Ground-state energy of a 3:1:1 mixture of parallel dipoles with Z = 2, 3 and 8 in 2 dimensions

Classical parallel dipoles of the species P, Q and R, with moments Z = 2, 3 and 8, fill a plane in the proportions 3:1:1. The pair energy is Z_i Z_j/r³. The dipoles are normal to the plane, and there is one per unit area on average. Bound E₀, the infimum of the energy per formula unit P₃QR over all periodic arrangements, with any cell.

Bounds are rounded outwards (lower ones down, upper ones up). Gaps and other differences come from the printed bounds.

Write 1/r³ = (2/√π) ∫ √τ exp(−τr²) dτ. Each Gaussian is nonnegative and so is its transform, so it contributes at least the larger of 0 and ½[(289/5)π/τ − 85], from the mean density and ΣZ² = 85. They cross at τ = (17/25)π. Integrating gives Onsager's smearing bound, E₀ ≥ (4π/3) × 85 × (17/25)^(3/2) ≥ 199.6.

A crystal with the energy ε per particle at density 1 has ερ^(3/2) at density ρ. Coexisting crystals at equal pressure then have the mean energy ⟨ε^(2/5)⟩^(5/2), so the table gives ε^(2/5). It has the pure crystals and the best compounds tried (overall or for this composition), whose free parameters are tuned within a range.
formula | structure type | if unmixed | change | value, at most
P | triangular | – | – | 3.162470
Q | triangular | – | – | 4.374208
R | triangular | – | – | 9.586815
PR | checkerboard | 6.374643 | −0.040 | 6.335083
PR | alternating rows (b/a = 1.3) | 6.374643 | −0.027 | 6.347765
PQR | three-sublattice | 5.707831 | −0.024 | 5.683835
PR₂ | double rows (b/a = 3.85) | 7.445367 | −0.027 | 7.418748
P₂R | double rows (b/a = 2.58) | 5.303918 | −0.047 | 5.256543
P₂R | centred honeycomb | 5.303918 | −0.038 | 5.265638
P₄R | squares in squares | 4.447339 | −0.040 | 4.407752
The lowest combination with the right composition is Q + (1/2) P₂R + (1/2) P₄R, with E ≤ 233.845. Here P₂R is c2mm with a = 1.620 and b/a = 2.58, P at (0, 0.298), R at (0, 0). Here P₄R is p4mm with a = 2.176, R at (0, 0), P at (0.214, 1/2).

More generally, replace each pair energy by a smooth h_ij(r) that is no larger. If the matrix of Fourier transforms ĥ_ij(k) is positive semidefinite, the sum of h over all pairs and self-pairs is a sum of squares over k, so keeping k = 0 alone gives E₀ ≥ [Σ n_i n_j ĥ_ij(0)/5 − Σ n_i h_ii(0)]/2, where n = 3, 1, 1. A semidefinite program takes h_ij as a Gaussian-smoothed pair energy plus a polynomial in r² times a Gaussian, and interval arithmetic verifies it. Its dual is the relaxed optimum, a set of neighbour shells (uncertified, and counted only above 0.02 neighbours) that no crystal need have. The table has the nearest shell of the pairs with R. Gaps are relative to the size of the upper bound.
method | R around P | R around Q | R around R | lower bound | gap | seconds (per Gaussian width)
Gaussians | – | – | – | 199.6 | 15% | –
degree 3 | 3.66 at 1.29 | – | – | 231.44 | 1.0% | 1.4
degree 7 | 2.49 at 1.19 | 0.56 at 1.28 | 10.2 at 2.32 | 232.852 | 0.42% | 2.9
degree 15 | 2.41 at 1.19 | 0.6 at 1.27 | 5.1 at 2.20 | 232.953 | 0.38% | 4.4
degree 25 | 2.4 at 1.19 | 0.62 at 1.27 | 4.99 at 2.20 | 232.956 | 0.38% | 12
So 232.956 ≤ E₀ ≤ 233.845. For comparison, Q has 6 Q around Q at 1.04; P₂R has 2 P around P at 0.90, 2 R around P at 1.17 and 2 R around R at 1.62; P₄R has 2 P around P at 0.88, 2 R around P at 1.18 and 4 R around R at 2.18.

Do the species mix? For one species with Z = 1 at density 1, the same method proves an energy ε of at least 4.4463725 per particle. By scaling, a fully separated state, whatever its crystals, has E ≥ 5[Σ n (Z²ε)^(2/5)/5]^(5/2) ≥ 238.138, and the pure crystals above give E ≤ 238.139. The combination above is lower, so mixing saves between 4.293 and 5.183 per formula unit.